OHe⁸⁺ at a bond length of 0.35: a two-sided bound from Temple's inequality, with a James–Coolidge function

Electrons 1 and 2 move around two fixed nuclei on the z axis: A, of charge 8, at z = −0.175, and B, of charge 2, at z = 0.175. Electron 1's distances from them are a₁ and b₁, electron 2's are a₂ and b₂, u is the distance between the electrons, and ∇ acts on the coordinates of both. E is the ground-state energy. In atomic units, without the constant Coulomb energy between A and B,
  H = −∇²/2 + V, with V = −8/a₁ − 8/a₂ − 2/b₁ − 2/b₂ + 1/u.
The task is to bound E from both sides, without a basis set. Proved bounds are rounded outwards at each step, starting from unrounded values, and the window comes from the printed bounds.

Use the prolate spheroidal coordinates λ₁ = (a₁ + b₁)/0.35 and μ₁ = (a₁ − b₁)/0.35, let p₁ = λ₁² − μ₁², and likewise for electron 2, so that V = 1/u − 400λ₁/(7p₁) − 400λ₂/(7p₂) + 240μ₁/(7p₁) + 240μ₂/(7p₂). The ground state is unique and positive, so it is a function of λ₁, μ₁, λ₂, μ₂ and u that is symmetric in 1 and 2. With Δ = ∇²,
  |∇λ₁|² = 1600(λ₁² − 1)/(49p₁), |∇μ₁|² = 1600(1 − μ₁²)/(49p₁), |∇u|² = 2, Δλ₁ = 3200λ₁/(49p₁), Δμ₁ = −3200μ₁/(49p₁), Δu = 4/u,
  ∇λ₁·∇u = (λ₁(p₁ − λ₂² − μ₂² + 1600u²/49) + 2λ₂μ₁μ₂)/(2up₁),
  ∇μ₁·∇u = −(μ₁(−p₁ − λ₂² − μ₂² + 1600u²/49) + 2λ₁λ₂μ₂)/(2up₁),
and likewise with 1 and 2 exchanged. The other products of gradients are 0.

Let E₁ be the next level among states of this form. On these states (H − E)(H − E₁) ≥ 0, as no level lies between. For a trial state with mean ⟨H⟩ < E₁ and variance σ² = ⟨H²⟩ − ⟨H⟩², that gives
  ⟨H⟩ − σ²/(E₁ − ⟨H⟩) ≤ E ≤ ⟨H⟩ (Temple's inequality).
E₁ may be replaced by a proved lower bound that is still above ⟨H⟩, but not by a variational estimate, which is too high. So first bound E₁ from below.

Leaving out the repulsion can only lower each level, and leaves sums of two orbital energies. The two orbitals have opposite angular momenta about the axis, and a larger angular momentum costs more. The lowest such state of this form is 1σ², and every other is at least as high as 1σ2σ or 1π².

To bound the orbital energies from below, let T = (k² − ∇²)/2 for one electron, and let −U be its attraction to the nuclei. By the Birman–Schwinger principle, it has as many levels below −k²/2 as kT⁻¹U has eigenvalues above k. For one nucleus of charge Z, that operator's eigenvalues are Z/n, and its eigenfunctions are the Sturmians of shell n, which are hydrogen-like orbitals that all have the exponent k. Keep the shells n ≤ N on each nucleus, and raise its other eigenvalues to Z/(N + 1). The result is the constant 10/(N + 1) plus an operator of finite rank, whose eigenvalues come from the Sturmians' overlaps, such as (1 + kR) exp(−kR) for two 1s Sturmians a distance R apart. Solving for k, separately for each parity in x and y, gives these lower bounds:
  orbital | N = 1 | N = 2 | N = 3
  1σ | −40.87 | −38.82 | −38.29
  2σ | −16.84 | −14.48 | −14.14
  1π | −12.51 | −11.71 | −11.60
Those for N = 3 were verified in interval arithmetic. They give −52.43 for 1σ2σ and −23.20 for 1π², which proves E₁ ≥ −52.43.

Now take ψ = P exp(−S), with P a polynomial and S = α(λ₁ + λ₂) + β(μ₁ + μ₂). Then
  Hψ = (WP + ∇S·∇P − ΔP/2) exp(−S), with W = V + ΔS/2 − |∇S|²/2.
If every term of P has a factor 1 + u/2 or u², the pole 1/u cancels. The variance is the mean square of Hψ/ψ − ⟨H⟩, the deviation of the local energy. The tables of regions show where that is large, but do not steer the search. Each round screens the unused terms in a fixed list of 46, with rough integrals and exponents. It shortlists the three that look best and, at random, up to three that look poorer, optimizes these more accurately, and keeps whichever gives the least σ². From round 4 on, it also keeps the runner-up, not counting near-ties, if that cuts σ² by a further 12% or so. For each state that is kept, P is optimized again after S is rounded. These rounds are only computed, and the last state is then treated rigorously.

Start with S = 1.46(λ₁ + λ₂) + 1.32(μ₁ + μ₂) and P = 1 + u/2.
Then ⟨H⟩ ≈ −70.57 and σ² ≈ 9.8. Temple's correction is about 9.8/18 ≈ 0.54.

Round 1. Of five regions, which may overlap, these have the largest shares of the variance:
  region | probability | share of σ² | mean deviation there
  an electron within 0.05 of a nucleus | 9% | 34% | −1
  μ₁μ₂ > 0.4 | 41% | 25% | 0.2
  μ₁μ₂ < −0.4 | 2% | 32% | −8
With the parameters that minimize σ² for each shortlisted term:
  term | its coefficient | ⟨H⟩ | σ²
  u²(μ₁ + μ₂) | 0.27 | −70.58 | 8.10
  (1 + u/2)(λ₁μ₂² + λ₂μ₁²) | 0.043 | −70.65 | 5.64
  (1 + u/2)(λ₁μ₁² + λ₂μ₂²) | 0.066 | −70.63 | 6.38
  μ₁μ₂(1 + u/2) | 0.022 | −70.57 | 9.71
Keep (1 + u/2)(λ₁μ₂² + λ₂μ₁²). Rounded, S = 1.48(λ₁ + λ₂) + 1.22(μ₁ + μ₂) and P = (1 + u/2)(1 + 0.04(λ₁μ₂² + λ₂μ₁²)).
Then ⟨H⟩ ≈ −70.65 and σ² ≈ 5.7. Temple's correction is about 5.7/18 ≈ 0.32.

Round 2. Of five regions, which may overlap, these have the largest shares of the variance:
  region | probability | share of σ² | mean deviation there
  u < 0.2 | 30% | 32% | −0.9
  an electron within 0.05 of a nucleus | 9% | 43% | −1
  μ₁μ₂ > 0.4 | 39% | 35% | −0.3
With the parameters that minimize σ² for each shortlisted term:
  term | its coefficient | ⟨H⟩ | σ²
  (1 + u/2)(λ₁μ₂ + λ₂μ₁) | 0.022 | −70.65 | 5.38
  u²(μ₁ + μ₂) | 0.33 | −70.67 | 3.48
  u³(μ₁³ + μ₂³) | 0.51 | −70.67 | 4.02
  u²(μ₁³ + μ₂³) | 0.35 | −70.67 | 3.01
  u³(μ₁² + μ₂²) | −0.38 | −70.66 | 4.84
  λ₁λ₂u² | −0.023 | −70.65 | 5.50
Keep u²(μ₁³ + μ₂³). Rounded, S = 1.48(λ₁ + λ₂) + 1.21(μ₁ + μ₂) and P = (1 + u/2)(1 + 0.06(λ₁μ₂² + λ₂μ₁²)) + 0.35u²(μ₁³ + μ₂³).
Then ⟨H⟩ ≈ −70.67 and σ² ≈ 3.1. Temple's correction is about 3.1/18 ≈ 0.17.

Round 3. Of five regions, which may overlap, these have the largest shares of the variance:
  region | probability | share of σ² | mean deviation there
  u < 0.2 | 30% | 27% | −0.2
  an electron within 0.05 of a nucleus | 9% | 37% | 0.2
  an electron over 0.3 from both nuclei | 23% | 24% | −0.2
With the parameters that minimize σ² for each shortlisted term:
  term | its coefficient | ⟨H⟩ | σ²
  (1 + u/2)(λ₁μ₁² + λ₂μ₂²) | 0.031 | −70.67 | 2.49
  u²(λ₁μ₂² + λ₂μ₁²) | −0.041 | −70.67 | 2.93
  (1 + u/2)(μ₁² + μ₂²) | 0.068 | −70.68 | 2.04
  u²(μ₁²μ₂ + μ₁μ₂²) | 0.16 | −70.67 | 2.77
Keep (1 + u/2)(μ₁² + μ₂²). Rounded, S = 1.47(λ₁ + λ₂) + 1.17(μ₁ + μ₂) and P = (1 + u/2)(1 + 0.037(λ₁μ₂² + λ₂μ₁²) + 0.066(μ₁² + μ₂²)) + 0.3u²(μ₁³ + μ₂³).
Then ⟨H⟩ ≈ −70.68 and σ² ≈ 2.1. Temple's correction is about 2.1/18 ≈ 0.12.

Round 4. Of five regions, which may overlap, these have the largest shares of the variance:
  region | probability | share of σ² | mean deviation there
  u < 0.2 | 30% | 37% | −0.6
  an electron within 0.05 of a nucleus | 9% | 26% | 0.1
  μ₁μ₂ > 0.4 | 38% | 23% | −0.2
With the parameters that minimize σ² for each shortlisted term:
  term | its coefficient | ⟨H⟩ | σ²
  u²(μ₁ + μ₂) | 0.18 | −70.68 | 1.76
  u²(λ₁ + λ₂) | −0.052 | −70.68 | 1.65
  (1 + u/2)(λ₁³ + λ₂³) | no gain (meaning under about 1%)
  u² | −0.33 | −70.69 | 1.27
Keep u². Rounded, S = 1.45(λ₁ + λ₂) + 1.16(μ₁ + μ₂) and P = (1 + u/2)(1 + 0.02(λ₁μ₂² + λ₂μ₁²) + 0.1(μ₁² + μ₂²)) + 0.2u²(μ₁³ + μ₂³) − 0.3u².
Then ⟨H⟩ ≈ −70.69 and σ² ≈ 1.3. Temple's correction is about 1.3/18 ≈ 0.072.

Round 5. Of five regions, which may overlap, these have the largest shares of the variance:
  region | probability | share of σ² | mean deviation there
  u < 0.2 | 30% | 39% | −0.2
  an electron within 0.05 of a nucleus | 9% | 31% | −0.1
  μ₁μ₂ > 0.4 | 39% | 28% | 0.1
With the parameters that minimize σ² for each shortlisted term:
  term | its coefficient | ⟨H⟩ | σ²
  (1 + u/2)(μ₁³ + μ₂³) | 0.024 | −70.685 | 0.981
  u²(λ₁²μ₁ + λ₂²μ₂) | −0.012 | −70.685 | 1.22
  u³ | 0.40 | −70.686 | 1.09
One more, within 2% of the best, is left out of the table.
The table's best two together give σ² ≈ 0.795.
Keep (1 + u/2)(μ₁³ + μ₂³) and u³. Rounded, S = 1.45(λ₁ + λ₂) + 1.17(μ₁ + μ₂) and P = (1 + u/2)(1 + 0.015(λ₁μ₂² + λ₂μ₁²) + 0.125(μ₁² + μ₂²) + 0.025(μ₁³ + μ₂³)) + 0.13u²(μ₁³ + μ₂³) − 0.6u² + 0.4u³.
Then ⟨H⟩ ≈ −70.686 and σ² ≈ 0.81. Temple's correction is about 0.81/18 ≈ 0.045.

Round 6. With the parameters that minimize σ² for each shortlisted term:
  term | its coefficient | ⟨H⟩ | σ²
  (1 + u/2)(λ₁μ₁² + λ₂μ₂²) | −0.023 | −70.689 | 0.663
  (1 + u/2)(λ₁μ₁ + λ₂μ₂) | 0.023 | −70.690 | 0.680
  μ₁μ₂u³ | no gain
  (1 + u/2)(λ₁ + λ₂) | 0.14 | −70.688 | 0.638
  (1 + u/2)(λ₁μ₂ + λ₂μ₁) | −0.014 | −70.688 | 0.733
  (1 + u/2)(λ₁²μ₂ + λ₂²μ₁) | −0.0045 | −70.688 | 0.716
Keep (1 + u/2)(λ₁ + λ₂). Rounded, S = 1.54(λ₁ + λ₂) + 1.16(μ₁ + μ₂) and P = (1 + u/2)(1 + 0.03(λ₁μ₂² + λ₂μ₁²) + 0.16(μ₁² + μ₂²) + 0.03(μ₁³ + μ₂³) + 0.14(λ₁ + λ₂)) + 0.18u²(μ₁³ + μ₂³) − 0.9u² + 0.6u³.
Then ⟨H⟩ ≈ −70.688 and σ² ≈ 0.65. Temple's correction is about 0.65/18 ≈ 0.036.

Round 7. Of five regions, which may overlap, these have the largest shares of the variance:
  region | probability | share of σ² | mean deviation there
  u < 0.2 | 30% | 39% | 0.2
  an electron within 0.05 of a nucleus | 9% | 27% | −0.1
  μ₁μ₂ > 0.4 | 39% | 38% | 0.2
With the parameters that minimize σ² for each shortlisted term:
  term | its coefficient | ⟨H⟩ | σ²
  u³(λ₁ + λ₂) | −0.066 | −70.688 | 0.625
  (1 + u/2)(λ₁²μ₂ + λ₂²μ₁) | −0.011 | −70.691 | 0.501
  u³(μ₁ + μ₂) | −0.18 | −70.689 | 0.614
  (1 + u/2)(λ₁² + λ₂²) | 0.016 | −70.690 | 0.548
  (1 + u/2)(λ₁μ₂ + λ₂μ₁) | −0.028 | −70.690 | 0.546
Keep (1 + u/2)(λ₁²μ₂ + λ₂²μ₁). Rounded, S = 1.56(λ₁ + λ₂) + 1.14(μ₁ + μ₂) and P = (1 + u/2)(1 + 0.02(λ₁μ₂² + λ₂μ₁²) + 0.2(μ₁² + μ₂²) + 0.03(μ₁³ + μ₂³) + 0.184(λ₁ + λ₂) − 0.01(λ₁²μ₂ + λ₂²μ₁)) + 0.24u²(μ₁³ + μ₂³) − 1.1u² + 0.8u³.
Then ⟨H⟩ ≈ −70.690 and σ² ≈ 0.51. Temple's correction is about 0.51/18 ≈ 0.028.

Round 8. With the parameters that minimize σ² for each shortlisted term:
  term | its coefficient | ⟨H⟩ | σ²
  u²(μ₁²μ₂ + μ₁μ₂²) | 0.13 | −70.691 | 0.461
  μ₁μ₂u² | −0.21 | −70.691 | 0.450
  u³(λ₁μ₁ + λ₂μ₂) | no gain
One more, within 2% of the best, is left out of the table.
Keep μ₁μ₂u². Rounded, S = 1.56(λ₁ + λ₂) + 1.14(μ₁ + μ₂) and P = (1 + u/2)(1 + 0.016(λ₁μ₂² + λ₂μ₁²) + 0.2(μ₁² + μ₂²) + 0.03(μ₁³ + μ₂³) + 0.18(λ₁ + λ₂) − 0.013(λ₁²μ₂ + λ₂²μ₁)) + 0.24u²(μ₁³ + μ₂³) − u² + 0.7u³ − 0.2μ₁μ₂u².
Then ⟨H⟩ ≈ −70.691 and σ² ≈ 0.45. Temple's correction is about 0.45/18 ≈ 0.025.

Round 9. Of five regions, which may overlap, these have the largest shares of the variance:
  region | probability | share of σ² | mean deviation there
  u < 0.2 | 30% | 46% | 0.2
  an electron over 0.3 from both nuclei | 23% | 26% | −0.3
  μ₁μ₂ > 0.4 | 39% | 37% | 0.1
With the parameters that minimize σ² for each shortlisted term:
  term | its coefficient | ⟨H⟩ | σ²
  (1 + u/2)(μ₁ + μ₂) | no gain
  (1 + u/2)(λ₁² + λ₂²) | 0.015 | −70.692 | 0.390
  u⁴ | −0.87 | −70.691 | 0.414
  (1 + u/2)(λ₁³ + λ₂³) | 0.0025 | −70.692 | 0.399
Keep (1 + u/2)(λ₁² + λ₂²). Rounded, S = 1.57(λ₁ + λ₂) + 1.14(μ₁ + μ₂) and P = (1 + u/2)(1 + 0.02(λ₁μ₂² + λ₂μ₁²) + 0.194(μ₁² + μ₂²) + 0.03(μ₁³ + μ₂³) + 0.17(λ₁ + λ₂) − 0.012(λ₁²μ₂ + λ₂²μ₁) + 0.013(λ₁² + λ₂²)) + 0.24u²(μ₁³ + μ₂³) − u² + 0.58u³ − 0.25μ₁μ₂u².
Then ⟨H⟩ ≈ −70.692 and σ² ≈ 0.41. Temple's correction is about 0.41/18 ≈ 0.023.

Round 10. With the parameters that minimize σ² for each shortlisted term:
  term | its coefficient | ⟨H⟩ | σ²
  (1 + u/2)(λ₁λ₂μ₁ + λ₁λ₂μ₂) | no gain
  u⁴ | −0.85 | −70.692 | 0.360
  u³(μ₁² + μ₂²) | no gain
  λ₁λ₂(1 + u/2) | 0.067 | −70.692 | 0.328
  (1 + u/2)(λ₁μ₁ + λ₂μ₂) | 0.020 | −70.693 | 0.366
  (1 + u/2)(λ₁²λ₂ + λ₁λ₂²) | 0.0081 | −70.692 | 0.352
Keep λ₁λ₂(1 + u/2). Rounded, S = 1.65(λ₁ + λ₂) + 1.14(μ₁ + μ₂) and P = (1 + u/2)(1 + 0.044(λ₁μ₂² + λ₂μ₁²) + 0.2(μ₁² + μ₂²) + 0.036(μ₁³ + μ₂³) + 0.19(λ₁ + λ₂) − 0.016(λ₁²μ₂ + λ₂²μ₁) + 0.043(λ₁² + λ₂²) + 0.065λ₁λ₂) + 0.3u²(μ₁³ + μ₂³) − 1.1u² + 0.4u³ − 0.4μ₁μ₂u².
Then ⟨H⟩ ≈ −70.692 and σ² ≈ 0.33. Temple's correction is about 0.33/18 ≈ 0.018.
One more round still finds a gain, but only 10 rounds were planned, so stop here.

For the last state kept, Neumann's expansion of 1/u reduces the integrals to one dimension, where they were enclosed in interval arithmetic. One term of (Hψ)² has a factor 1/u², which that expansion can't treat. It is the square of a vector's component along the line between the electrons, and where they are close it was bounded by the whole vector's square, which adds a little to the variance. The result is ⟨H⟩ ≈ −70.69247 and σ² ≤ 0.336. Temple's correction is at most 0.336/18.2 ≤ 0.0185, which proves −70.7110 ≤ E ≤ −70.6924, a window of 0.019.